Stability against breakup of charges (+4, −1, −1, −1) of masses (10, 3, 2, 1)

Four point charges move in continuous three-dimensional space, with H = Σ pᵢ²/2mᵢ + Σᵢ<ⱼ qᵢqⱼ/rᵢⱼ and ħ = 1. Particles 1 to 4 have charges +4, −1, −1, −1 and masses 10, 3, 2, 1. E is the bottom of the spectrum, at zero total momentum. Labels such as 12 name groups of particles. Is there a bound state, and by how much?

All bounds are rounded outwards (lower ones down, upper ones up). Percentages come from the printed numbers and, except the first trial function's, are rounded down.

By the HVZ theorem the continuum starts at the lowest breakup into two fragments. A trial energy proves binding only against lower bounds on those. A fragment with no attraction counts as 0, and a pair with attraction −g/r and ν = 1/mᵢ + 1/mⱼ has −g²/(2ν). Triples are bounded below by a verified local energy (Barta) or by their pairs. Upper bounds come from Gaussians or from their own breakups. Rounded outwards:
12: g = 4, ν = 13/30, energy [−18.4616, −18.4615]
13: g = 4, ν = 0.6, energy [−13.3334, −13.3333]
14: g = 4, ν = 1.1, energy [−7.2728, −7.2727]
123: [−27.3765, −27.3316], at least 48% below its pair 12
124: [−22.9213, −22.8807], at least 23% below its pair 12
134: [−17.9620, −17.9232], at least 34% below its pair 13

The breakups are:
fragments | their charges | energy
123 + 4 | +2, −1 | [−27.3765, −27.3316]
124 + 3 | +2, −1 | [−22.9213, −22.8807]
12 + 34 | +3, −2 | [−18.4616, −18.4615]
134 + 2 | +2, −1 | [−17.9620, −17.9232]
13 + 24 | +3, −2 | [−13.3334, −13.3333]
14 + 23 | +3, −2 | [−7.2728, −7.2727]
234 + 1 | −3, +4 | 0
The lowest is 123 + 4. If the lowest breakup has oppositely charged fragments, their 1/r tail binds them. Here every breakup is of that type. So the system is bound whatever a trial function gives.

A first trial function is exp(−Σ aᵢⱼrᵢⱼ²), with a₁₂ = 22, a₁₃ = 8.8, a₁₄ = 1.2 and the rest zero. Its kinetic energy is (3/2)Σaν ≈ (3/2)(22 × 13/30 + 8.8 × 0.6 + 1.2 × 1.1) ≈ 24.20. Each ⟨1/r⟩ is √(8/(πΩ)), where Ω is the pair's resistance in a network of conductances aᵢⱼ: Ω₁₂ = 0.04545, Ω₁₃ = 0.1136, Ω₁₄ = 0.8333, Ω₂₃ = 0.1591, Ω₂₄ = 0.8788, Ω₃₄ = 0.9470. The potential energy is −4 × 7.485 − 4 × 4.735 − 4 × 1.748 + 4.001 + 1.702 + 1.640 ≈ −48.53. The total, about −24.33, is 11% short of −27.3765.

Sums of such Gaussians, with every aᵢⱼ locally optimized as a random search adds terms, under a growing cap on their widths, give in ball arithmetic the upper bounds U. Margins are relative, and rounded down.
Gaussians | U | margin below −27.3765 | below −27.3316 (no proof) | seconds
1 | −24.40 | −10.9% | −10.8% | 0.02
3 | −28.02 | 2.35% | 2.51% | 0.05
8 | −29.15 | 6.47% | 6.65% | 0.2
20 | −29.5180 | 7.82% | 7.99% | 0.7
60 | −29.5974 | 8.11% | 8.29% | 2.3
200 | −29.6035 | 8.13% | 8.31% | 10

U first passes −27.3765 with three Gaussians. The system is bound, by at least 2.22. A separate splitting of H into triples gives E ≥ −29.787, so the binding energy is at most 2.46.

In the last trial state (⟨1/r⟩ is rounded so as to raise the energy, and ⟨r⟩ is uncertified):
pairs | qᵢqⱼ | ⟨1/r⟩ | ⟨r⟩ | ⟨r⟩ of the pair alone
12 | −4 | 8.7694 | 0.174 | 0.163
13 | −4 | 5.7640 | 0.268 | 0.225
14 | −4 | 2.3398 | 0.670 | 0.413
23 | +1 | 4.2415 | 0.323 | –
24 | +1 | 2.1161 | 0.695 | –
34 | +1 | 1.9290 | 0.736 | –